LiH³⁺ at a bond length of 0.4: bounding the mean square of z from both sides by a moment bootstrap

An electron moves around two fixed nuclei on the z axis: A, of charge 3, at z = −0.2, and B, of charge 1, at z = 0.2. Its distances are a from A and b from B. E is the ground-state energy. In atomic units, without the constant Coulomb energy between A and B,
  H = −∇²/2 + V, with V = −3/a − 1/b.
Take it as known from a trial state that E ≤ −6.66863. The trial state's other means are not bounds, however. The task is to bound the mean square of z in the exact state, without a basis set.

Use the prolate spheroidal coordinates λ = 5(a + b)/2 and μ = 5(a − b)/2, and let p = λ² − μ², so that λ ≥ 1, −1 ≤ μ ≤ 1 and V = 10μ/p − 20λ/p. The lowest state is unique and has no nodes, so it is a function of λ and μ. With Δ = ∇²,
  |∇λ|² = 25(λ² − 1)/p, |∇μ|² = 25(1 − μ²)/p, ∇λ·∇μ = 0, Δλ = 50λ/p, Δμ = −50μ/p.
The quantity to bound is the mean of O = λ²μ²/25. In the trial state, which comes from a large variational calculation, this mean is about 0.109 (computed).

Let ψ be the lowest state, ⟨X⟩ the mean of X with weight |ψ|², and g = ∇ ln ψ. For any function f, ⟨f(H − E)⟩ = 0, which after integrating by parts reads
  ⟨f|g|²/2 + f(V − E) − Δf/4⟩ = 0.
For any vector field Y, integrating by parts gives
  ⟨Y·g + div Y/2⟩ = 0,
where div(h∇v) = ∇h·∇v + hΔv. Here Y and ∇f must stay bounded near the charges, have no jumps, and grow at most like a power, so that no boundary term is left. The bootstrap keeps a few of these identities, forgets that they come from a wave function, and allows any probability distribution of the configuration and of g that satisfies them. The bound is the most extreme mean of any allowed distribution. An identity that this distribution already satisfies can't improve it alone. One that it violates may not either, if other distributions tie with it. To prove a bound, add the identities with multipliers, so that f and Y become sums. Completing the square in g gives
  ⟨f(V − E) − Δf/4 + div Y/2 − |Y|²/(2f)⟩ ≤ 0, provided that f ≥ 0.
As f ≥ 0, this stays true with E raised to −6.66863. Call the function in these brackets U. Then if O + U ≥ C everywhere, ⟨O⟩ ≥ C, and if O − U ≤ C everywhere, ⟨O⟩ ≤ C. “Proved” means that this was verified rigorously for all configurations by Bernstein subdivision. Proved bounds are rounded outwards. Limits are for ε → 0⁺, and a vanishing probability can still add to a mean that is large there. The distributions are rounded, so they meet even the kept identities only to within about 3% of their terms.

Each round scans a list of 26 simple identities for single additions, taking each f with its matching Y. It also looks for groups, by adding all the identities up to some degree and, if they gain, dropping the least useful in turn. It sets aside additions that gain too little, are numerically doubtful, or would bring more than 6 new identities or 14 in all. Of the rest it keeps the one with the largest estimate of ln(old gap/new gap)/(n + 1), even if another has a better bound. Here n is the number of identities added, and the gap is to the trial state's mean of O. Any other additions shown are picked afterwards, and only if their bounds are worse and don't nearly tie. The tests on the distributions also come afterwards, and play no part in the choice.

First the lower bound. Start with (1) and (2):
  (1) f = 1: ⟨|g|²⟩/2 + 10⟨μ/p⟩ − 20⟨λ/p⟩ − E = 0.
  (2) Y = ∇λ: ⟨∇λ·g⟩ + 25⟨λ/p⟩ = 0.
These alone give nothing beyond the range of O itself (computed).

Round 1. Some of the candidate identities:
  (3) Y = ∇μ: ⟨∇μ·g⟩ − 25⟨μ/p⟩ = 0.
  (4) Y = μ∇μ: ⟨μ∇μ·g⟩ + 25⟨1/p⟩/2 − 75⟨μ²/p⟩/2 = 0.
  (5) f = λ: ⟨λ|g|²⟩/2 − 25⟨λ/p⟩/2 − 20⟨λ²/p⟩ + 10⟨λμ/p⟩ − E⟨λ⟩ = 0.
  (6) f = μ²: ⟨μ²|g|²⟩/2 − 25⟨1/p⟩/2 + 75⟨μ²/p⟩/2 − 20⟨λμ²/p⟩ + 10⟨μ³/p⟩ − E⟨μ²⟩ = 0.
  (7) Y = μ²∇μ: ⟨μ²∇μ·g⟩ + 25⟨μ/p⟩ − 50⟨μ³/p⟩ = 0.
  (8) f = λ²: ⟨λ²|g|²⟩/2 + 25⟨1/p⟩/2 − 75⟨λ²/p⟩/2 − 20⟨λ³/p⟩ + 10⟨λ²μ/p⟩ − E⟨λ²⟩ = 0.
  (9) Y = μ∇λ: ⟨μ∇λ·g⟩ + 25⟨λμ/p⟩ = 0.
  (10) Y = λ∇μ: ⟨λ∇μ·g⟩ − 25⟨λμ/p⟩ = 0.
Adding identities to those kept so far would give (computed):
  (3), (4), (5), (6), (7) and (8): ⟨O⟩ ≥ 0.055
  (9): no gain (meaning under about 1% of what is left to gain)
  (3): no gain
  (10): no gain
Keep (3), (4), (5), (6), (7) and (8). Leaving one of them out would give, for example (computed):
  (3), (4), (5), (6) and (7) alone: ⟨O⟩ ≥ 0.032
  (3), (4), (5), (6) and (8) alone: ⟨O⟩ ≥ 0.017
With f = 0.4542 − 0.019λ + 0.002λ² − 0.045μ² and Y = 0.284∇λ + (0.178 − 0.08μ − 0.027μ²)∇μ, ⟨O⟩ ≥ 0.053 is proved.
The allowed distribution with the smallest ⟨O⟩ is about this one (computed), which no wave function has:
  probability 0.32 at λ = 4.14, μ = 0.02 (0.82 from B), with g = −0.693∇λ − 0.43∇μ
  probability 0.24 at λ = 1.31, μ = −0.49 (0.16 from A), with g = −0.673∇λ − 0.499∇μ
  probability 0.18 at λ = 2.07, μ = −1 (on the axis, 0.21 from A), with g = −0.75∇λ − 0.61∇μ
  probability 0.14 at λ = 1.56, μ = 0.36 (0.24 from B), with g = −0.67∇λ − 0.344∇μ
  probability 0.12 at λ = 2.25, μ = 0.87 (0.28 from B), with g = −0.733∇λ − 0.227∇μ

Round 2. Some of the candidate identities, tested on this distribution with E = −6.66863:
  (11) f = μ: ⟨μ|g|²⟩/2 + 25⟨μ/p⟩/2 − 20⟨λμ/p⟩ + 10⟨μ²/p⟩ − E⟨μ⟩ = 0.
    Here the left side is −0.87 − 1.10 + 2.55 + 1.23 − 0.91 ≈ 0.90.
  (9) as above.
    Here the left side is 1.90 − 3.19 ≈ −1.29.
  (12) Y = λ∇λ: ⟨λ∇λ·g⟩ + 75⟨λ²/p⟩/2 − 25⟨1/p⟩/2 = 0.
    Here the left side is −38.1 + 42.1 − 4.1 ≈ −0.1.
  (13) Y = λμ∇λ: ⟨λμ∇λ·g⟩ + 75⟨λ²μ/p⟩/2 − 25⟨μ/p⟩/2 = 0.
    Here the left side is 2.93 − 7.09 + 1.10 ≈ −3.06.
  (14) Y = λμ²∇λ: ⟨λμ²∇λ·g⟩ + 75⟨λ²μ²/p⟩/2 − 25⟨μ²/p⟩/2 = 0.
    Here the left side is −11.4 + 16.0 − 1.5 ≈ 3.1.
Adding identities to those kept so far would give (computed):
  (9) and (11): ⟨O⟩ ≥ 0.057
  (12): no gain
  (9): ⟨O⟩ ≥ 0.057
  (13): ⟨O⟩ ≥ 0.059
  (14): ⟨O⟩ ≥ 0.071
Keep (14). With f = 0.438 − 0.0124λ + 0.001λ² − 0.031μ² and Y = (0.2796 + 0.007λμ²)∇λ + (0.173 − 0.061μ − 0.02μ²)∇μ, ⟨O⟩ ≥ 0.069 is proved.
The allowed distribution with the smallest ⟨O⟩ is about this one (computed), which no wave function has:
  probability 0.574 at λ = 1.7, μ = −0.19 (0.30 from A), with g = −0.669∇λ − 0.439∇μ
  probability 0.19 at λ = 2.64, μ = 1 (on the axis, 0.33 from B), with g = −0.782∇λ − 0.241∇μ
  probability 0.16 at λ = 4.9, μ = 0 (in the midplane), with g = −0.697∇λ − 0.431∇μ
  probability 0.066 at λ = 2.3, μ = −1 (on the axis, 0.26 from A), with g = −0.771∇λ − 0.558∇μ
  probability 0.006 at λ = 1.3, μ = −0.77 (0.11 from A), with g = −0.703∇λ − 0.514∇μ
  probability 0.004 at λ = 1, μ = −0.97 (between A and B, 0.0060 from A), with g = −0.72∇λ − 0.537∇μ

Round 3. Some of the candidate identities, tested on this distribution with E = −6.66863:
  (12) as above.
    Here the left side is −36.7 + 42.1 − 4.1 ≈ 1.3.
  (10) as above.
    Here the left side is −4.06 + 2.19 ≈ −1.87.
Adding identities to those kept so far would give (computed):
  (12): ⟨O⟩ ≥ 0.0776
  (10): ⟨O⟩ ≥ 0.0782
Keep (10). With f = 0.6168 − 0.0194λ + 0.0018λ² − 0.026μ² and Y = (0.395 + 0.009λμ²)∇λ + (0.254 − 0.005λ − 0.073μ − 0.02μ²)∇μ, ⟨O⟩ ≥ 0.077 is proved.
The allowed distribution with the smallest ⟨O⟩ is about this one (computed), which no wave function has:
  probability 0.5091 at λ = 1.62, μ = −0.25 (0.27 from A), with g = −0.673∇λ − 0.447∇μ
  probability 0.21 at λ = 4.5, μ = 0 (in the midplane), with g = −0.698∇λ − 0.409∇μ
  probability 0.21 at λ = 2.75, μ = −1 (on the axis, 0.35 from A), with g = −0.762∇λ − 0.532∇μ
  probability 0.041 at λ = 2.6, μ = 1 (on the axis, 0.32 from B), with g = −0.757∇λ − 0.268∇μ
  probability 0.029 at λ = 1.3, μ = 0.9 (0.080 from B), with g = −0.705∇λ − 0.289∇μ
  probability 0.0009 at λ = 1.01, μ = −1 (on the axis, 0.0020 from A), with g = −0.705∇λ − 0.527∇μ

Round 4. Some of the candidate identities, tested on this distribution with E = −6.66863:
  (15) Y = μ²∇λ: ⟨μ²∇λ·g⟩ + 25⟨λμ²/p⟩ = 0.
    Here the left side is −5.46 + 5.16 ≈ −0.30.
  (16) f = λμ²: ⟨λμ²|g|²⟩/2 − 25⟨λ/p⟩/2 + 25⟨λμ²/p⟩ − 20⟨λ²μ²/p⟩ + 10⟨λμ³/p⟩ − E⟨λμ²⟩ = 0.
    Here the left side is 5.35 − 7.04 + 5.16 − 8.27 − 0.89 + 5.12 ≈ −0.57.
  (12) as above.
    Here the left side is −38.0 + 42.1 − 4.1 ≈ 0.0.
Adding identities to those kept so far would give (computed):
  (15): ⟨O⟩ ≥ 0.080
  (16): ⟨O⟩ ≥ 0.089
  (12): no gain
Keep (16). With f = 0.4181 − 0.0102λ + 0.001λ² + 0.025μ² − 0.022λμ² and Y = (0.2755 − 0.0006λμ²)∇λ + (0.1844 − 0.011λ − 0.038μ − 0.009μ²)∇μ, ⟨O⟩ ≥ 0.0882 is proved.

Now the upper bound. Start with (1) and (2).
No bound is found with these alone, so the search first adds (8) and (17):
  (17) Y = λ²∇λ: ⟨λ²∇λ·g⟩ + 50⟨λ³/p⟩ − 25⟨λ/p⟩ = 0.
With f = 0.008λ² − 0.003 and Y = (0.015 + 0.0026λ²)∇λ, ⟨O⟩ ≤ 0.59 is proved.
The allowed distribution with the largest ⟨O⟩ is about this one (computed), which no wave function has:
  probability 0.73 at λ = 1.27, μ = −1 (on the axis, 0.054 from A), with g = −1.94∇λ
  probability 0.27 at λ = 7, μ = −1 (on the axis, 1.2 from A), with g = −0.366∇λ

Round 1. Some of the candidate identities, tested on this distribution with E = −6.66863:
  (5) as above.
    Here the left side is 46.8 − 19.4 − 43.9 − 15.5 + 18.8 ≈ −13.2.
  (12) as above.
    Here the left side is −62.3 + 82.4 − 15.0 ≈ 5.1.
  (18) Y = λμ∇μ: ⟨λμ∇μ·g⟩ + 25⟨λ/p⟩/2 − 75⟨λμ²/p⟩/2 = 0.
    Here the left side is 0 + 19.4 − 58.2 ≈ −38.8.
  (3) as above.
    Here the left side is 0 + 29.9 ≈ 29.9.
Adding identities to those kept so far would give (computed):
  (5) and (12): ⟨O⟩ ≤ 0.44
  (18): ⟨O⟩ ≤ 0.35
  (3): ⟨O⟩ ≤ 0.50
Keep (18). With f = 0.0105λ² − 0.003 and Y = (0.01 + 0.005λ²)∇λ − 0.016λμ∇μ, ⟨O⟩ ≤ 0.36 is proved.

Round 2. Adding identities to those kept so far would give (computed):
  (10): ⟨O⟩ ≤ 0.291
  (3): ⟨O⟩ ≤ 0.310
  (9): ⟨O⟩ ≤ 0.337
Keep (10). With f = 0.054 + 0.0093λ² and Y = (0.05 + 0.004λ²)∇λ + (0.02λ − 0.015λμ)∇μ, ⟨O⟩ ≤ 0.295 is proved.
The allowed distribution with the largest ⟨O⟩ is about this one (computed), which no wave function has:
  probability 0.67 at λ = 1.67, μ = −0.55 (0.22 from A), with g = −0.765∇λ − 0.59∇μ
  probability 0.19 at λ = 2.5, μ = 1 (on the axis, 0.30 from B), with g = −0.669∇λ − 0.11∇μ
  probability 0.14 at λ = 4.9, μ = −1 (on the axis, 0.78 from A), with g = −0.527∇λ − 0.618∇μ
  probability 2.1ε² at λ = 1/ε + 1, μ = 1 (far away, on the axis, on the side of B), with g = −0.43∇λ

Round 3. Some of the candidate identities, tested on this distribution with E = −6.66863:
  (3) as above.
    Here the left side is −2.77 + 2.95 ≈ 0.18.
  (4) as above.
    Here the left side is 1.52 + 3.90 − 4.64 ≈ 0.78.
  (5) as above.
    Here the left side is 12.3 − 7.1 − 22.5 − 1.9 + 15.2 ≈ −4.0.
  (15) as above.
    Here the left side is −7.81 + 6.41 ≈ −1.40.
  (7) as above.
    Here the left side is −0.84 − 2.95 + 0.74 ≈ −3.05.
  (19) Y = λ²∇μ: ⟨λ²∇μ·g⟩ − 25⟨λ²μ/p⟩ = 0.
    Here the left side is −7.73 + 8.33 ≈ 0.60.
Adding identities to those kept so far would give (computed):
  (3), (4), (5), (7), (15) and (19): ⟨O⟩ ≤ 0.170
  (3): ⟨O⟩ ≤ 0.289
  (4): ⟨O⟩ ≤ 0.282
Keep (3), (4), (5), (7), (15) and (19). Leaving one of them out would give, for example (computed):
  (3), (4), (5), (15) and (19) alone: ⟨O⟩ ≤ 0.214
  (3), (4), (5), (7) and (15) alone: ⟨O⟩ ≤ 0.183
With f = 1.0386 − 0.06λ + 0.0213λ² and Y = (0.686 + 0.01λ² − 0.06μ²)∇λ + (0.47 − 0.046λ − 0.19μ + 0.012λ² + 0.027λμ − 0.03μ²)∇μ, ⟨O⟩ ≤ 0.172 is proved.
The allowed distribution with the largest ⟨O⟩ is about this one (computed), which no wave function has:
  probability 0.46 at λ = 2.55, μ = 0.02 (0.51 from B), with g = −0.733∇λ − 0.418∇μ
  probability 0.24 at λ = 1.32, μ = −0.35 (0.19 from A), with g = −0.699∇λ − 0.482∇μ
  probability 0.13 at λ = 4.65, μ = −1 (on the axis, 0.73 from A), with g = −0.69∇λ − 0.451∇μ
  probability 0.11 at λ = 1.62, μ = −1 (on the axis, 0.12 from A), with g = −0.654∇λ − 0.545∇μ
  probability 0.045 at λ = 5.1, μ = 1 (on the axis, 0.82 from B), with g = −0.689∇λ − 0.362∇μ
  probability 0.015 at λ = 1.2, μ = 0.97 (0.046 from B), with g = −0.646∇λ − 0.252∇μ

Round 4. Some of the candidate identities, tested on this distribution with E = −6.66863:
  (12) as above.
    Here the left side is −38.3 + 42.1 − 4.1 ≈ −0.3.
  (20) f = λμ: ⟨λμ|g|²⟩/2 + 10⟨λμ²/p⟩ − 20⟨λ²μ/p⟩ − E⟨λμ⟩ = 0.
    Here the left side is −3.45 + 2.06 + 6.13 − 4.16 ≈ 0.58.
  (13) as above.
    Here the left side is 9.7 − 11.5 + 1.2 ≈ −0.6.
  (11) as above.
    Here the left side is −1.34 − 1.17 + 3.19 + 1.22 − 1.70 ≈ 0.20.
  (9) as above.
    Here the left side is 3.59 − 3.99 ≈ −0.40.
  (14) as above.
    Here the left side is −17.9 + 16.3 − 1.5 ≈ −3.1.
Adding identities to those kept so far would give (computed):
  (12): no gain
  (13) and (20): ⟨O⟩ ≤ 0.168
  (9) and (11): ⟨O⟩ ≤ 0.163
  (14): ⟨O⟩ ≤ 0.132
Keep (14). With f = 0.645 − 0.045λ + 0.01443λ² and Y = (0.4062 + 0.0076λ² + 0.01μ² − 0.019λμ²)∇λ + (0.27 − 0.012λ − 0.064μ + 0.005λ² − 0.0195λμ − 0.02μ²)∇μ, ⟨O⟩ ≤ 0.134 is proved.

Together, 0.0882 ≤ ⟨O⟩ ≤ 0.134.